Zero-point energy of ⁷Li²⁰⁹Bi from local energies

The ³Σ⁻ state of ⁷Li²⁰⁹Bi, not rotating and with electron spin ignored, is modelled in cm⁻¹ on the whole line by

H = −2.289 d²/dx² + V, V = 14570y² − 700y³ + 400y⁴, y = 1 − e⁻ˣ < 1.

Here x = 0.96(r − 2.713) for a bond length r in Å, and the reduced mass 6.7881 u gives the kinetic coefficient K = 2.289. V was fitted to CCSD(T)/def2-TZVPP energies from 2.29 to 3.37 Å (rms error 1 cm⁻¹ about its unrounded minimum) and made to keep a single well outside that range; the rounded numbers define H.

Enclose the lowest eigenvalue E₀, and test the spectroscopic formulas for ⁷Li²⁰⁹Bi against it. All claims are about this model, not about experiment.

Bounds, including any figure marked "at least", are rounded outwards (lower ones down, upper ones up). Slacks and percentages come from the printed numbers.

Expanding, V = 14570(x² − 1.048x³ + 0.6829x⁴ + …). Perturbation theory then gives levels Y₀₀ + ωₑ(v + ½) − ωₑxₑ(v + ½)², with ωₑ = 2√(2.289·14570) = 365.243645, ωₑxₑ = 2.369603 and Dunham's constant Y₀₀ = 0.036156.

A Morse curve D(y − η)² has levels (2v + 1)√(KD)(1 − η) − K(v + ½)². With D = 14263.7 and η = 0, V minus that curve is about 306.3y² − 700y³ + 400y⁴, which is at least 0 (lowest at y = 0.000). So

E₀ ≥ √(2.289·14263.7) − 2.289/4 ≥ 180.11.

For A = d/dx + W(y), H = K A†A + U with U = V − KW² + K(1 − y)dW/dy, so E₀ ≥ min U. A linear W repeats the Morse comparison. A term wy² in W would cancel the −700y³ at w ≈ −1.92, and keeps U bounded below for |w| < √(400/2.289) = 13.2. Take

W = −0.524 + 79.807y − 1.915y²,
U ≈ 182.0497 + 0.001685y − 4.828y² − 0.3424y³ + 391.6y⁴.

U has minima 182.0349 at y = −0.078 and 182.0348 at y = 0.079, so E₀ ≥ 182.034. That removes 98% of the Morse bound's slack. It is still 0.031 under the best upper bound below, 182.0653274. In an uncertified grid solution the discarded K⟨A†A⟩ accounts for 1.4×10⁻⁵ cm⁻¹, and the rest is the mean of U above the bound.

From above, take φ = exp(−79.26x − 79.8e⁻ˣ). Integrating by parts, 159.6⟨yⁿ⁺¹⟩ = (1.08 − n)⟨yⁿ⟩ + n⟨yⁿ⁻¹⟩, so ⟨y⟩ = 0.006767, ⟨y²⟩ = 0.0062690561, ⟨y³⟩ = 4.8661×10⁻⁵ and ⟨y⁴⟩ = 0.00011725. The kinetic energy is 2.289·79.26/2, and

E₀ ≤ ⟨H⟩ ≈ 90.713070 + 91.340147 − 0.034063 + 0.046902, at most 182.06606.

The local energy Hφ/φ ≈ 181.995 + 14.61y − 6.444y² − 700y³ + 400y⁴ has variance σ² = 0.81349. Also V ≥ 14260y², which puts E₁ above 536.8. Temple's inequality, E₀ ≥ ⟨H⟩ − σ²/(E₁ − ⟨H⟩), then lowers ⟨H⟩ by 0.81349/(536.8 − 182.06606) ≈ 0.002293, to E₀ ≥ 182.06376.

Now multiply φ by a polynomial F(y). Any positive ψ gives Barta's bound E₀ ≥ min Hψ/ψ, which is the factorization with W = −ψ′/ψ; a linear program chooses F for it. Temple's bound uses the F of lowest energy (Ritz's). Each slack is the distance below 182.0653274, relative to the anharmonic shift |E₀ − ωₑ/2| = 0.556.

degree ≤ | Barta | slack | Temple | slack | Ritz (upper) | time
0 | −109.84 | 52500% | 182.06376 | 0.28% | 182.06606 | 300 ms
2 | none better | – | 182.0639 | 0.26% | 182.06598 | 400 ms
4 | none better | – | 182.0653271 | 5.4×10⁻⁵% | 182.0653274 | 500 ms
6 | none better | – | 182.0653273 | 1.8×10⁻⁵% | 182.0653274 | 900 ms
8 | none better | – | 182.0653273 | 1.8×10⁻⁵% | 182.0653274 | 1.7 s

As x → ∞ (y → 1) the local energy tends to V(1) − Kp² = 14270 − 2.289·79.26² = −109.8358564 for every F that is positive at y = 1, because φ decays faster than the true state. No Barta bound of this form can pass that value.

No Barta bound in the table passes Temple's for φ alone. For ⁷Li²⁰⁹Bi the best enclosure is 182.0653273 ≤ E₀ ≤ 182.0653274 cm⁻¹. Hence ωₑ/2 = 182.622 is too high by at least 0.55, ωₑ/2 − ωₑxₑ/4 = 182.0294 is too low by at least 0.035 and ωₑ/2 − ωₑxₑ/4 + Y₀₀ = 182.065578 is too high by at least 0.00025.

Gaps and ratios use the printed bounds unless stated. Intermediate decimals and uncertified values are each rounded from full precision. The final lower bound is the table's at degree 6, and the worked certificates are lower rungs.